Bottom of the lowest band, from local energies, in a hexagonal lattice with plane group p6

A particle in the infinite continuum has H = −∇² + V, where

V = 0.5 C₁ − 0.4 C₂
C₁ = cos(3x − 2y) + cos(2x + y) + cos(x − 3y)
C₂ = cos 3x + cos 3y + cos(3x − 3y)

The coordinates are the phases bᵢ·r of the cell's reciprocal basis, so ∇² = ∂x² + ∂x∂y + ∂y², with energies in units of ħ²b₁²/2m. Reciprocal vectors G = (h, j) have integer entries, and |G|² = h² + hj + j². Bound the least energy E₀, which is measured from V's mean.

Bounds are rounded outwards (lower ones down, upper ones up). Percentages come from the printed numbers.

Term by term V ≥ −(0.5×3 + 0.4×3) = −2.7, and subdividing the cell proves V ≥ v = −1.96. To improve on E₀ ≥ −1.96, write H = (∇ + ∇S)†·(∇ + ∇S) + ε, with S real and periodic. Here ε = V + ∇²S − |∇S|² is the local energy of exp(−S). The first term is nonnegative and annihilates exp(−S), so min ε ≤ E₀ ≤ max ε (Barta).

Build S from C₁ and C₂. Each symmetrized wave C below has −∇²C = tC, so its coefficient in ∇Cᵢ·∇Cⱼ is that in CᵢCⱼ times (tᵢ + tⱼ − t)/2.

wave | t | size at most
C₁ | 7 | 3
C₂ | 9 | 3
C₃ = cos x + cos y + cos(x − y) | 1 | 3
C₄ = cos 2x + cos 2y + cos(2x − 2y) | 4 | 3
C₅ = cos(4x − 3y) + cos(3x + y) + cos(x − 4y) | 13 | 3
C₆ = cos(5x − 2y) + cos(3x − 5y) + cos(2x + 3y) | 19 | 3
C₇ = cos(5x − y) + cos(4x − 5y) + cos(x + 4y) | 21 | 3
C₈ = cos(6x − 3y) + cos(3x − 6y) + cos(3x + 3y) | 27 | 3
C₉ = cos(6x − 2y) + cos(4x − 6y) + cos(2x + 4y) | 28 | 3
C₁₀ = cos(6x − 4y) + cos(4x + 2y) + cos(2x − 6y) | 28 | 3
C₁₁ = cos(6x − 5y) + cos(5x + y) + cos(x − 6y) | 31 | 3
C₁₂ = cos 6x + cos 6y + cos(6x − 6y) | 36 | 3

C₁² = 3/2 + C₁ + C₇ + (1/2) C₁₀, so |∇C₁|² = 21/2 + (7/2) C₁ − (7/2) C₇ − (7/2) C₁₀
C₁C₂ = (1/2) C₃ + (1/2) C₄ + (1/2) C₅ + (1/2) C₆ + (1/2) C₉ + (1/2) C₁₁, so ∇C₁·∇C₂ = (15/4) C₃ + 3 C₄ + (3/4) C₅ − (3/4) C₆ − 3 C₉ − (15/4) C₁₁
C₂² = 3/2 + C₂ + C₈ + (1/2) C₁₂, so |∇C₂|² = 27/2 + (9/2) C₂ − (9/2) C₈ − (9/2) C₁₂

For S = s₁C₁ + s₂C₂, ε has mean −10.5 s₁² − 13.5 s₂², and its terms include C₁ times 0.5 − 7 s₁ − 3.5 s₁² and C₂ times −0.4 − 9 s₂ − 4.5 s₂².

The coefficients 1/14 and −2/45 would make ∇²S cancel V. Tuned for a term-by-term estimate, S = 0.069 C₁ − 0.045 C₂ gives
ε = −0.077328 + 0.0003365 C₁ − 0.0041125 C₂ + 0.0232875 C₃ + 0.01863 C₄ + 0.0046575 C₅ − 0.0046575 C₆ + 0.0166635 C₇ + 0.0091125 C₈ − 0.01863 C₉ + 0.0166635 C₁₀ − 0.0232875 C₁₁ + 0.0091125 C₁₂.
The waves add up to at most 0.44746 in size, so E₀ ≥ −0.5248.

Tuned for the true minimum, S = 0.056 C₁ − 0.048 C₂ gives
ε = −0.064032 + 0.097024 C₁ + 0.021632 C₂ + 0.02016 C₃ + 0.016128 C₄ + 0.004032 C₅ − 0.004032 C₆ + 0.010976 C₇ + 0.010368 C₈ − 0.016128 C₉ + 0.010976 C₁₀ − 0.02016 C₁₁ + 0.010368 C₁₂.
Subdivision proves −0.2231 ≤ ε ≤ 0.421 everywhere.

Since min ε is concave in S, it can be maximized numerically, and then proved by subdivision. The listed waves join S in order of their terms' sizes in the last ε above. The shortfall is measured from the upper end of −0.078548 ≤ E₀ ≤ −0.078547, which Ritz's method and a Schur complement give in 438 fully symmetric functions (the ground state is positive, so it has that symmetry).

waves in S | rounded coefficients of C₁, C₂ | E₀ ≥ | relative shortfall | time
C₁ and C₂ | 0.057, −0.049 | −0.2227 | 184% | 24 ms
+ C₃, C₁₁ | 0.067, −0.043 | −0.1747 | 122% | 74 ms
+ C₄, C₇, C₉ | 0.068, −0.045 | −0.1317 | 68% | 81 ms
+ C₅, C₆, C₈, C₁₀, C₁₂ | 0.068, −0.045 | −0.0947 | 21% | 0.2 s
+ 12 more from the previous row's ε | 0.069, −0.045 | −0.0824 | 4.9% | 0.4 s
+ 24 more from the previous row's ε | 0.069, −0.045 | −0.07885 | 0.39% | 2.2 s

The dual of the first row minimizes the energy over densities subject only to the uncertainty relation ⟨−∇²⟩ ≥ (49/4) ⟨C₁⟩²/⟨21/2 + (7/2) C₁ − (7/2) C₇ − (7/2) C₁₀⟩ and those for other mixtures of C₁ and C₂. These means are uncertified:

mean of | relaxed density | ground state
C₁ | −0.45 | −0.19
C₂ | 0.47 | 0.15
−∇² | 0.19 | 0.078

Second-order perturbation theory gives −0.5²×(3/2)/7 − 0.4²×(3/2)/9 ≈ −0.08024, which is provably too low, by about 2.2% of |E₀|.